Inner projections for two electrons on a sphere around a magnetic monopole

Two electrons on a sphere that is pierced evenly by five flux quanta have H = ½(π₁² + π₂²) + V, with V = 5/r along the chord r, for unit radius. For a radius of 5 bohr the energy is E/25 hartree. The π are kinetic momenta, every Landau level is kept, and there is no Zeeman term. E is the second level with total angular momentum 0, whose states are spatially antisymmetric.

Bounds are rounded outwards (lower ones down, upper ones up). Gaps come from the printed numbers.

Write the state as f(r) times the free state in the lowest Landau level. On f, H = 5/2 + K + V, and means ⟨…⟩ have the weight r¹¹ on [0, 2]. Here Krᵏ = ¼k(k + 12) rᵏ − k(k + 10) rᵏ⁻², so Kr = −11/r + (13/4)r and Kr² = −24 + 7r². Its levels are 0, 7, 16, 27, … ⟨Krᵏ⟩ = 0 and ⟨r⟩ = 24/13 give ⟨r⁻¹⟩ = 6/11, ⟨r²⟩ = 24/7, ⟨r³⟩ = 32/5, ⟨r⁴⟩ = 12 and ⟨r⁵⟩ = 384/17.

Schwarz's inequality gives V ≥ |g⟩⟨g|/⟨g²/V⟩ for any g. Choosing g = (K − ε)f makes this weaker repulsion solvable: it lifts as many of K's levels above ε as the quadratic form G = ⟨fg⟩ + ⟨g²/V⟩ has negative directions. Try f = 1 − (7/24)r², with Kf = 7 − (49/24)r² and 1/V = r/5:
⟨f²⟩ = ⟨1 − (7/12)r² + (49/576)r⁴⟩ = 1 − 2 + 49/48 = 1/48
⟨rf²⟩ = ⟨r − (7/12)r³ + (49/576)r⁵⟩ = 24/13 − 56/15 + 98/51 = 38/1105.
So G = (38/5525)(ε − 7)² − (1/48)(ε − 7), negative from 7.000 to 10.029. Hence E − 5/2 ≥ 10.029.

At ε = 10.096, one of two levels must be lifted:
f = 1 + 1.965r − 1.346r²
g = −21.615/r + 22.208 − 13.45239r + 4.167216r²
⟨fg⟩ ≈ −0.462772
⟨g²/V⟩ ≈ 0.462712.
G ≈ −0.000060 < 0, so E − 5/2 ≥ 10.096. Bazley's projection on 2, 3, 4, 8 and 16 of K's eigenfunctions gives 10.056, 10.0953, 10.09747, 10.0977852 and 10.097786488.

Building f from the first n of 1, r, r², …, with Rayleigh–Ritz in the same, encloses E − 5/2. Gaps are relative to V's shift of this level, about 3.10.
n | lower | upper | gap | time
3 | 10.0964 | 10.0981 | 0.055% | 20 ms
4 | 10.09778616 | 10.09778654 | 1.2×10⁻⁵% | 10 ms
6 | 10.09778649045 | 10.09778649047 | 6.5×10⁻¹⁰% | 20 ms
So 12.59778649045 ≤ E ≤ 12.59778649047.